Is there a complete gap above band 1 of a square lattice with plane group p4mm?

An atom in the infinite continuum has H = −∇² + V with

V = 0.4 (cos x + cos y) − cos x cos y − 0.3 (cos 2x cos y + cos x cos 2y).

Lengths are in units of a/2π and energies of (2πħ/a)²/2m, for a square of side a. Reciprocal vectors G = (h, j) have integer entries, and |G|² = h² + j². Bound Δ = min E₂(k) − max E₁(k), over the whole Brillouin zone of the primitive cell.

Bounds are rounded outwards (lower ones down, upper ones up), and squared distances are rounded up. Percentages and bounds on Δ come from the printed numbers, unless marked “before rounding” or “by slope”.

Term by term V ≥ −(0.4×2 + 1×1 + 0.3×2) = −2.4, and subdividing the cell proves V ≥ v = −1.21.

Symmetry and time reversal leave 1/8 of the zone, a triangle with corners Γ = (0, 0), X = (1/2, 0) and M = (1/2, 1/2), where |k|² ≤ 1/2. Plane waves up to a cutoff give upper bounds. On the rest H(k) ≥ d(G) = (|G| − |k|max)² − 1.21. If every d exceeds 0.8, subtracting Σ V|G⟩⟨G|V/(d − 0.8) over them (Schur) gives a lower matrix, whose levels below 0.8 are lower bounds at every k. Where a coarse search puts the edges, the two matrices give:

G² up to | waves | least d | E₁ at M | E₂ at X
2 | 9 | (√4 − 0.707)² − 1.21 ≈ 0.5 | ≤ −0.212, no lower bound | ≤ 0.399, no lower bound
5 | 21 | (√8 − 0.707)² − 1.21 ≈ 3.3 | [−0.2717, −0.2681] | [0.3365, 0.3392]
13 | 45 | (√16 − 0.707)² − 1.21 ≈ 9.6 | [−0.269867, −0.269819] | [0.337877, 0.337927]

With 45 waves, the symmetry points and corners show that Δ ≤ 0.338 + 0.27 = 0.608:

k | levels for V = 0 | E₁ | E₂
Γ | 0, 1 (×4) | [−0.360, −0.359] | [0.676, 0.677]
X | 1/4 (×2) | [−0.308, −0.307] | [0.337, 0.338]
M | 1/2 (×4) | [−0.270, −0.269] | [0.558, 0.559]

In between, use that H(k) − |k|² is affine in k. Cut the domain into six cells and freeze the lowest state of each centre. Its energy is at least E₁ and convex in k, so the corners prove E₁ ≤ −0.257:

corners | top Ritz value there
Γ, (1/4, 0), (1/4, 1/4) | −0.337, −0.326, −0.288
(1/4, 0), X, (1/4, 1/4) | −0.323, −0.264, −0.287
(1/4, 1/4), X, (1/2, 1/4) | −0.274, −0.277, −0.273
(1/4, 1/4), (1/2, 1/4), (3/8, 3/8) | −0.293, −0.266, −0.274
(3/8, 3/8), (1/2, 1/4), (1/2, 3/8) | −0.270, −0.279, −0.271
(3/8, 3/8), (1/2, 3/8), M | −0.270, −0.271, −0.257

For E₂, cut the domain afresh, and in each cell add to the lower matrix a large multiple of the projector on the centre's lowest state. That has rank one, so the least eigenvalue μ is still at most E₂. For any point c, μ − |k − c|² is concave in k, so its least value at the corners bounds the whole cell. With rounded entries this gives E₂ ≥ 0.327:

corners | μ there | c | squared distance to c | least difference
Γ, (1/4, 0), (1/4, 1/4) | 0.675, 0.456, 0.441 | (0.25, 0.16) | 0.089, 0.026, 0.009 | 0.430
(1/4, 0), (3/8, 0), (3/8, 1/8) | 0.453, 0.368, 0.380 | (0.38, 0.01) | 0.017, 0.001, 0.014 | 0.366
(1/4, 0), (3/8, 1/8), (1/4, 1/4) | 0.457, 0.376, 0.456 | (3/8, 1/8) | 0.032, 0, 0.032 | 0.376
(1/4, 1/4), X, (1/2, 1/4) | 0.449, 0.328, 0.387 | (0.5, 0.01) | 0.121, 0.001, 0.058 | 0.327
(1/4, 1/4), (1/2, 1/4), M | 0.428, 0.389, 0.513 | (0.45, 0.25) | 0.040, 0.003, 0.065 | 0.386
(3/8, 0), X, (3/8, 1/8) | 0.368, 0.328, 0.381 | X | 0.016, 0, 0.032 | 0.328

Conversely, E₁ ≥ −0.269867 at M and E₂ ≤ 0.337927 at X, so Δ ≤ 0.607794. The slack is the distance to that, as a share of its size. Now bisect the worst cell repeatedly, each half keeping its parent's bound if that is better. Here the corner values and distances aren't rounded. For comparison, the last column uses only that √(E + 1.21) has slope at most 1 in k, with at least as many cells.

cells | max E₁ ≤ | min E₂ ≥ | Δ ≥ | slack | time | Δ ≥, by slope
1 + 1 | −0.114 | 0.285 | 0.399 | 34% | 8 ms | −0.930
6 + 6 | −0.257 | 0.328 | 0.585 | 3.8% | 52 ms | −0.065
24 + 24 | −0.26981 | 0.33785 | 0.60766 | 0.022% | 0.2 s | 0.322

So 0.60766 ≤ Δ ≤ 0.607794, and the gap is complete. Before rounding, the cutoff's uncertainty in the two levels behind the upper bound makes up 81% of this interval. Discarding the cells whose bounds rule them out puts the maximum within 0.18 of M and the minimum within 0.016 of X, up to symmetry, so the gap is indirect.

The same proof at other depths gives:

V scaled by | max E₁ | min E₂ | Δ
0.25 | [0.328, 0.329] | [0.293, 0.294] | [−0.036, −0.034]
0.5 | [0.141, 0.142] | [0.323, 0.324] | [0.181, 0.183]
0.75 | [−0.059, −0.058] | [0.338, 0.339] | [0.396, 0.398]
1 | [−0.269867, −0.26981] | [0.33785, 0.337927] | [0.60766, 0.607794]

The gap opens between 0.25 and 0.5 times this depth.